The order of the low levels of He₄H₂⁸⁺ (line, R = 1.25 bohr)

Two electrons move in the continuum around fixed nuclei: He(1), He(2), H(1), He(3), He(4) and H(2) lie on a line in that order, with spacing R, where R = 1.25. In atomic units Ĥ = h₁ + h₂ + 1/r₁₂, with h = −∇²/2 − 2/r_He(1) − 2/r_He(2) − 1/r_H(1) − 2/r_He(3) − 2/r_He(4) − 1/r_H(2). Energies omit the nuclear repulsion, 3·2/1.25 + 2·4/1.25 + 3·2/2.5 + 4/2.5 + 1/3.75 + 2·4/3.75 + 2/5 + 4/5 + 2/6.25 = 19.12. The point group is C∞v, of whose rotations about the z axis only multiples of 45° are used to sort the states. Levels are numbered 1¹Σ⁺, 2¹Σ⁺, … in each sector. How much of their order can be proved?

Bounds are rounded outwards (lower ones down, upper ones up). Gaps come from the printed numbers.

The states of h below −2.26 are counted by the eigenvalues above 1 of its Birman–Schwinger kernel. Expanding that in 3036 Sturmians, with a bound on the rest, shows that eigenvalue number 24 is at most 0.996, so there are only 23: 9×σ + 5×π + 2×δ. Gaussian orbitals |i⟩ approximate those, and 4×σ + 2×π more allow for correlation. Bounds on their residuals prove h ≥ Σ eᵢ|i⟩⟨i| − 2.26(1 − P), where P projects on all 31. These are the main ones used below, with their radius about the centre of charge, their mean inverse distance from each kind of centre (which shows where they sit) and their e:

orbital | √⟨r²⟩ | ⟨1/r_He(1)⟩ | ⟨1/r_He(2)⟩ | ⟨1/r_H(1)⟩ | ⟨1/r_He(3)⟩ | ⟨1/r_He(4)⟩ | ⟨1/r_H(2)⟩ | e
1σ | 1.49 | 0.28 | 0.44 | 0.74 | 1.71 | 1.15 | 0.48 | −6.319
2σ | 1.96 | 0.97 | 1.82 | 0.76 | 0.46 | 0.36 | 0.23 | −6.021
3σ | 1.98 | 0.39 | 0.44 | 0.75 | 1.00 | 1.46 | 0.61 | −5.283
4σ | 2.44 | 1.45 | 0.87 | 0.70 | 0.59 | 0.45 | 0.28 | −4.755

Without repulsion a configuration has its bare energy, the sum of its e. A state with an electron outside P is only known to lie above −6.319 − 2.26 = −8.579, a ceiling on every bound from these orbitals. Bazley's projection restores part of the repulsion: by Cauchy–Schwarz, 1/r₁₂ is at least the operator that is (Q r₁₂ Q)⁻¹ on a set Q of configurations and 0 elsewhere, so that replacement lowers every level. Here Q holds all 961 products, and the true Ĥ in the same space gives upper bounds (140 s). Each gap is relative to the level's distance below the one-electron ion at −6.306.

level | leading configuration (uncertified) | its bare energy | lower | upper | gap
1¹Σ⁺ | 1σ 2σ 70% | −6.319 − 6.021 = −12.340 | −12.015 | −11.987 | 0.49%
1³Σ⁺ | 1σ 2σ 99% | −6.319 − 6.021 = −12.340 | −11.993 | −11.969 | 0.42%
2¹Σ⁺ | (1σ)² 71% | −6.319 − 6.319 = −12.638 | −11.610 | −11.514 | 1.8%
3¹Σ⁺ | (2σ)² 57% | −6.021 − 6.021 = −12.042 | −11.138 | −11.075 | 1.3%
2³Σ⁺ | 1σ 3σ 75% | −6.319 − 5.283 = −11.602 | −11.063 | −11.027 | 0.76%
3³Σ⁺ | 2σ 3σ 78% | −6.021 − 5.283 = −11.304 | −10.918 | −10.883 | 0.76%
4¹Σ⁺ | 1σ 3σ 41% | −6.319 − 5.283 = −11.602 | −10.861 | −10.798 | 1.4%
5¹Σ⁺ | 2σ 3σ 43% | −6.021 − 5.283 = −11.304 | −10.819 | −10.762 | 1.3%
4³Σ⁺ | 1σ 4σ 86% | −6.319 − 4.755 = −11.074 | −10.672 | −10.636 | 0.83%

The same calculation puts every other level at −10.440 or above, so exactly 5·1 + 4·3 = 17 states lie lower, counting each level's spin and spatial degeneracy. The proved order is {1¹Σ⁺, 1³Σ⁺} < 2¹Σ⁺ < 3¹Σ⁺ < 2³Σ⁺ < 3³Σ⁺ < {4¹Σ⁺, 5¹Σ⁺} < 4³Σ⁺, with overlapping enclosures in braces. Repulsion puts 1³Σ⁺ below 2¹Σ⁺, although 1σ 2σ starts 0.298 above (1σ)².

Separate Temple–Lehmann bounds with correlated Gaussians, listed only where they beat Bazley's and at least halve the gap, narrow 1¹Σ⁺ to [−11.99340, −11.98856], 1³Σ⁺ to [−11.97045, −11.96929] and 2³Σ⁺ to [−11.042, −11.028]. That sharpens the order to 1¹Σ⁺ < 1³Σ⁺ < 2¹Σ⁺ < 3¹Σ⁺ < 2³Σ⁺ < 3³Σ⁺ < {4¹Σ⁺, 5¹Σ⁺} < 4³Σ⁺.

Where one configuration makes up at least half of both a triplet and a singlet of the same symmetry, the best of these enclosures test Hund's rule. The means are those of the pure configuration in each spin:

configuration | levels | ⟨r₁₂⟩ | ⟨1/r₁₂⟩ | singlet − triplet | lower level
1σ 2σ | 1³Σ⁺, 1¹Σ⁺ | 3.07, 2.66 | 0.361, 0.533 | [−0.02411, −0.01811] | singlet